The mixture A₅B₂C₂ in a three-dimensional trap, with Gaussian forces

Five bosons A of mass 6, two bosons B of mass 1 and two bosons C of mass 2 move in ℝ³, each with p²/2m + ½mx² (ħ = ω = 1). A pair at distance r has V = 0.4 exp(−r²) for AA, V = −0.6 exp(−r²) for AB, V = −0.8 exp(−r²) for AC, V = 0.2 exp(−r²) for BB, V = −0.6 exp(−r²) for BC and V = 0 for CC. E is the ground-state energy.

Bounds, including those on the pairs' levels, are rounded outwards (lower ones down, upper ones up). The gap and percentages come from the printed numbers.

The total mass is 30 + 2 + 4 = 36. Post's identity makes H − 3/2 a sum of pair terms ½wp² + ½kr² + V, with k = mm′/36 and w = (m + m′)²/(36mm′). Bazley's projection certifies their levels.
pair | number | k | w | √(wk) | first order | level ≥
AA | 10 | 1 | 1/9 | 0.3333 | 0.5000 + 0.2598 | 0.7489
AB | 10 | 1/6 | 49/216 | 0.19444 | 0.2917 − 0.1881 | 0.0557
AC | 10 | 1/3 | 4/27 | 0.2222 | 0.3333 − 0.3718 | −0.1082
BB | 1 | 1/36 | 1/9 | 0.05556 | 0.0833 + 0.0385 | 0.1114
BC | 4 | 1/18 | 1/8 | 0.08333 | 0.1250 − 0.1518 | −0.1221
CC | 1 | 1/9 | 1/9 | 0.1111 | 0.1667 + 0 | 0.1666
So E ≥ 1.5 + 10 × 0.7489 + 10 × 0.0557 − 10 × 0.1082 + 0.1114 − 4 × 0.1221 + 0.1666 = 8.2536.

The internal kinetic energy of A₅, B₂ and C₂ can be reshared, since any normalized mix of pᵢ − P/N, pⱼ − P′/N′ and two species' relative momentum is conjugate to r, with P and P′ their total momenta. A share s from N bosons of total mass M gives like pairs w = 4s/M, and n unlike pairs √w = Σ√(s(N − 1)²/Mn) + √((M + M′)²/36MM′n). A gives 0.52 (was 5/6) to AA, 0.156 (was 1/18) to AB and 0.324 (was 1/9) to AC; B gives 0.762 (was 5/6) to AB, 0.009 (was 1/18) to BB and 0.229 (was 1/9) to BC; C gives 0.839 (was 5/6) to AC, 0.122 (was 1/18) to BC and 0.039 (was 1/9) to CC (0.99 s to optimize).
pair | w, rounded down | √(wk) | first order | level ≥
AA | 0.52 × 2/15 ≥ 0.069333 | 0.2633 | 0.3950 + 0.2817 | 0.6652
AB | [√(0.156 × 4/75) + √(0.762 × 1/20) + √(32/675)]² ≥ 0.25415 | 0.2058 | 0.3087 − 0.1796 | 0.0844
AC | [√(0.324 × 4/75) + √(0.839 × 1/40) + √(289/10800)]² ≥ 0.19347 | 0.2539 | 0.3809 − 0.3421 | −0.0260
BB | 0.009 × 2 ≥ 0.018000 | 0.02236 | 0.0335 + 0.0825 | 0.0754
BC | [√(0.229 × 1/8) + √(0.122 × 1/16) + √(1/32)]² ≥ 0.18773 | 0.1021 | 0.1532 − 0.1255 | −0.0464
CC | 0.039 × 1 ≥ 0.039000 | 0.06583 | 0.0987 + 0 | 0.0987
Now E ≥ 1.5 + 10 × 0.6652 + 10 × 0.0844 − 10 × 0.0260 + 0.0754 − 4 × 0.0464 + 0.0987 = 8.7245.

From above take exp(−½Σar²), with a = 0.85 for AA, 0.28 for AB, 0.57 for AC, 0.016 for BB, 0.14 for BC and 0.13 for CC. A pair has ⟨r²⟩ = (3/2)R and ⟨exp(−r²)⟩ = (1 + R)^(−3/2), where R is its resistance in a network of conductances a. Modes within A have stiffness 5 × 0.85 + 2 × 0.28 + 2 × 0.57 = 5.95, within B have stiffness 5 × 0.28 + 2 × 0.016 + 2 × 0.14 = 1.712 and within C have stiffness 5 × 0.57 + 2 × 0.14 + 2 × 0.13 = 3.39. Energies are rounded up.
pair | R | (3/4)a(1/m + 1/m′) | (3/4)kR | ⟨V⟩ | all such pairs
AA | 2/5.95 ≈ 0.336134 | 0.21250 | 0.25211 | 0.25900 | 7.23610
AB | (4/5)/5.95 + (1/2)/1.712 + 1/3.3099 ≈ 0.72863 | 0.24500 | 0.09108 | −0.26399 | 0.72090
AC | (4/5)/5.95 + (1/2)/3.39 + 1/6.1667 ≈ 0.44411 | 0.28500 | 0.11103 | −0.46098 | −0.64950
BB | 2/1.712 ≈ 1.1682 | 0.02400 | 0.02434 | 0.06265 | 0.11099
BC | (1/2)/1.712 + (1/2)/3.39 + 1/2.43765 ≈ 0.84978 | 0.15750 | 0.03541 | −0.23849 | −0.18232
CC | 2/3.39 ≈ 0.5900 | 0.09750 | 0.04917 | 0 | 0.14667
With the centre of mass, E ≤ 8.8829.

So 8.7245 ≤ E ≤ 8.8829. The gap 0.1584 is 1.5% of the trial state's Σ|⟨V⟩| = 10.9, and resharing closed 75% of Post's. Gaussians of the unrounded widths overshoot the reshared levels by totals of 0.0061 for AA, 0.0429 for AB, 0.0278 for AC, 0.0232 for BB, 0.0360 for BC and under 0.0001 for CC, leaving 0.0224 for the trial state's extra kinetic energy and rounding. Attraction wins, as E is below the free 13.5.

Changing only AB gives:
V for AB | A's share to AB | Post | reshared | upper
0.6 exp(−r²) | 0.03 | 12.047 | 12.605 | 13.014
−0.3 exp(−r²) | 0.104 | 9.549 | 9.985 | 10.136
−1.2 exp(−r²) | 0.273 | 5.108 | 5.823 | 6.012